Hydrogen in a lens-shaped cavity and an electric field

Hard paraboloids keep an electron to r + z < 2 and r − z < 3, with H = −½∇² − 1/r − 0.2z, in atomic units. Enclose E, the lowest level with L_z = 2, in the 3D continuum.

Bounds are rounded outwards (lower ones down, upper ones up), as are the least and greatest ratios before they are added. Gaps come from the printed numbers.

The cavity runs from z = −1.5 to 1, so the free atom gives E ≥ −1/18 − 0.2.

With ξ = r + z, η = r − z and ψ = (x + iy)² f(ξ)g(η), r(H − ε)ψ/ψ = α(ξ) + β(η) − 1, where
  αf = −ξf″ − 3f′ + (−0.05ξ² − ½εξ)f,
  βg = −ηg″ − 3g′ + (0.05η² − ½εη)g.
For positive f and g that vanish at the wall, min α + min β ≥ 1 proves E ≥ ε, and max α + max β ≤ 1 proves E ≤ ε, since (H − ε)ψ/ψ then has one sign (Barta). Put ξ = 2t in f and η = 3t in g, with derivatives in t from now on. When a quotient's numerator and denominator are expanded in t^j(1 − t)^(n − j), it is a weighted mean of the ratios of their coefficients.

At ε = 3.7:
  αf = −½t f″ − 1.5f′ − (3.7t + 0.2t²)f, and a finite α needs f″(1) = −3f′(1),
  f = (1 − t)(13 − 2t − 8t² + 3t³) = 13 − 15t − 6t² + 11t³ − 3t⁴,
  α = (22.5 − 1.6t − 31.2t² + 30t³ − 9.5t⁴ − 0.6t⁵)/(13 − 2t − 8t² + 3t³),
  with ratios 22.5/13 ≈ 1.7308, 110.9/63 ≈ 1.7603, 187.4/114 ≈ 1.6439, 151.8/97 ≈ 1.5649, 63/39 ≈ 1.6154, 9.6/6 ≈ 1.6000.
  βg = −(1/3)t g″ − g′ − (5.55t − 0.45t²)g, and a finite β needs g″(1) = −3g′(1),
  g = (1 − t)(2 + 3t − 3t²) = 2 + t − 6t² + 3t³,
  β = (−1 + 3.9t − 15.75t² + 18t³ − 1.35t⁴)/(2 + 3t − 3t²),
  with ratios −1/2 ≈ −0.5000, −0.1/11 ≈ −0.0091, −10.05/18 ≈ −0.5583, −5.8/11 ≈ −0.5273, 3.8/2 ≈ 1.9000.
Since 1.564 − 0.559 > 1, E ≥ 3.7.

At ε = 4.5:
  αf = −½t f″ − 1.5f′ − (4.5t + 0.2t²)f,
  f = (1 − t)(7 + 3t − 9t² + 3t³) = 7 − 4t − 12t² + 12t³ − 3t⁴,
  α = (6 + 22.5t − 50.9t² + 39.9t³ − 11.7t⁴ − 0.6t⁵)/(7 + 3t − 9t² + 3t³),
  with ratios 6/7 ≈ 0.857, 52.5/38 ≈ 1.382, 99.1/73 ≈ 1.358, 82.2/64 ≈ 1.284, 35.4/26 ≈ 1.362, 5.2/4 ≈ 1.300.
  6βg = −2t g″ − 6g′ − (40.5t − 2.7t²)g,
  g = (1 − t)(2 + 3t − t² − 4t³ + 2t⁴) = 2 + t − 4t² − 3t³ + 6t⁴ − 2t⁵,
  β = (−6 − 23t + 31.9t² − 91.4t³ + 159.3t⁴ − 91.8t⁵ + 5.4t⁶)/[6(2 + 3t − t² − 4t³ + 2t⁴)],
  with ratios −6/12 ≈ −0.500, −59/90 ≈ −0.656, −173.1/264 ≈ −0.656, −313.8/372 ≈ −0.844, −243.5/264 ≈ −0.922, −70.8/90 ≈ −0.787, −15.6/12 ≈ −1.300.
Since 1.39 − 0.50 < 1, E ≤ 4.5.

Polynomials fitted to flatten α and β do better, and are checked exactly. Numerical solutions guide the fits and each ε. The ranges are taken at ε ≈ E, and gaps are relative to the rise 4.14 above the free level. Degree 2 gave no enclosure.
degree | range of α | range of β | lower | upper | relative gap | seconds
3 | 1.0 | 1.5 | 3.7 | 6.3 | 0.63 | 0.1
4 | 0.067 | 0.41 | 3.89 | 4.34 | 0.11 | 0.1
6 | 0.0013 | 0.016 | 4.078 | 4.093 | 0.0036 | 0.1
8 | 1.2e-5 | 2.9e-4 | 4.08538 | 4.08565 | 6.5e-5 | 0.1
11 | 8.3e-9 | 2.6e-7 | 4.08551436 | 4.08551459 | 5.6e-8 | 0.2
15 | 5.5e-14 | 1.2e-11 | 4.085514473652 | 4.085514473665 | 3.1e-12 | 0.2
α and β approach the separation constants 1.485 and −0.485 (uncertified).

Varying the coefficient of z:
coefficient of z | lower | upper
0.2 | 3.952880 | 3.952881
0 | 4.020092 | 4.020093
−0.2 | 4.085514 | 4.085515
−0.4 | 4.149131 | 4.149132
E is concave in that coefficient, so at −0.2 the chords give −0.3272 ≤ ⟨z⟩ ≤ −0.3180.